Six quantum particles joined as a network of 6 bonds: bounds from springs

Six distinguishable particles of mass 1 move in the one-dimensional continuum at zero total momentum. They are bonded along 12, 13, 14, 45, 46, 56, and H = Σpᵢ²/2mᵢ + Σ_bonds v(r), with ħ = 1. Bound the ground-state energy E for v = ln r and v = r.

Bounds are rounded outwards (lower ones down, upper ones up), and the constants in their formulas in the safe direction. Percentages come from the printed numbers.

If the kinetic energy is at least Σap², with each p conjugate to its bond, then E is at least the sum of the lowest levels e(a) of ap² + v. The naive split divides each particle's 1/2m equally among its bonds. Any springs kr²/2 on the bonds give a split that wastes nothing: if their ground state has ⟨r²⟩ = (1/2)D on a bond, then a = kD²/2 and p = Σₗ⟨rₗ·r⟩pₗ/⟨r²⟩ (optimized Hall–Post). In the tables D, a and e are rounded down in turn, and sums count each bond of a row. For k = 1 the normal modes' z = ω² solve (z − 1)(z − 3)²(z² − 5z + 2) = 0, and are 0.438, 1, 3, 3, 4.56, so Σω = ΣD ≈ 7.26.
bonds | naive a | D | a
12, 13 | 1/6 + 1/2 = 2/3 | 1.327430 | 0.881035
14 | 1/6 + 1/6 = 1/3 | 1.220262 | 0.744519
45, 46 | 1/6 + 1/4 = 5/12 | 1.116105 | 0.622845
56 | 1/4 + 1/4 = 1/2 | 1.154700 | 0.666666

For v = ln r, scaling gives e(a) ≥ −0.529838 + (ln a)/2. The best springs obey k ∝ 1/D, solved by iteration (0.05 s) and rounded.
bond | naive e | e at k = 1 | tuned k | D | a | e
12 (×2) | −0.7326 | −0.59317 | 0.72 | 1.55912 | 0.87510 | −0.59655
14 | −1.0792 | −0.67735 | 0.85 | 1.32371 | 0.74468 | −0.67724
45 (×2) | −0.9676 | −0.76657 | 1 | 1.12408 | 0.63177 | −0.75946
56 | −0.8765 | −0.73258 | 0.96 | 1.17041 | 0.65753 | −0.73948
Summing over bonds gives E ≥ −5.3561 (naive), −4.12941 (k = 1) and −4.12874 (tuned k). Parabolas α + 3.17 kr²/2 that touch v lie above it, so envelope theory gives Σα + (1/2)Σω ≤ −6.0310 + 3.3711 × √3.17, and E ≤ −0.0289. A Gaussian with variances sD has ⟨H⟩ ≤ 0.84276/s + 3 ln s − 3.0310, so E ≤ −3.8400 at s = 0.281. Write it as exp(−ρ²/4s). Any function of this hyperradius ρ sees at most −0.67421∇² + 6 ln ρ − 7.2199 in 5 dimensions, the operator that reproduces those terms, so E ≤ −3.9309. A sum of 50 Gaussians reaches −4.0617 (13 s).
Thus −4.12874 ≤ E ≤ −4.0617. Relative to ⟨T⟩ = 3, the three splits fall short by 43%, 2.3% and 2.2%, and the envelope misses by 134%. Tuning the springs closes under 1% of the gap left at k = 1.

For v = r, scaling gives e(a) ≥ 1.01879 a^(1/3). The best springs obey k ∝ 1/√D, solved by iteration (0.04 s) and rounded.
bond | naive e | e at k = 1 | tuned k | D | a | e
12 (×2) | 0.8899 | 0.976672 | 0.89 | 1.405540 | 0.879116 | 0.975963
14 | 0.7063 | 0.923371 | 0.94 | 1.258263 | 0.744116 | 0.923205
45 (×2) | 0.7609 | 0.870050 | 1 | 1.119617 | 0.626771 | 0.871875
56 | 0.8086 | 0.889994 | 0.98 | 1.162476 | 0.662161 | 0.887985
Summing over bonds gives E ≥ 4.8165 (naive), 5.506809 (k = 1) and 5.506866 (tuned k). Parabolas α + 1.48 kr²/2 that touch v lie above it, so envelope theory gives Σα + (1/2)Σω ≤ 2.1390 + 3.5316 × √1.48, and E ≤ 6.4354. A Gaussian with variances sD has ⟨H⟩ ≤ 0.88289/s + 5.3357 √s, so E ≤ 5.5361 at s = 0.478. Functions of its hyperradius see at most −0.70632∇² + 2.5078 ρ in 5 dimensions, so E ≤ 5.5255. A sum of 50 Gaussians reaches 5.5132 (14 s).
Thus 5.506866 ≤ E ≤ 5.5132. Relative to the best upper bound, the three splits fall short by 13%, 0.12% and 0.11%, and the envelope misses by 17%. Tuning the springs closes under 1% of the gap left at k = 1.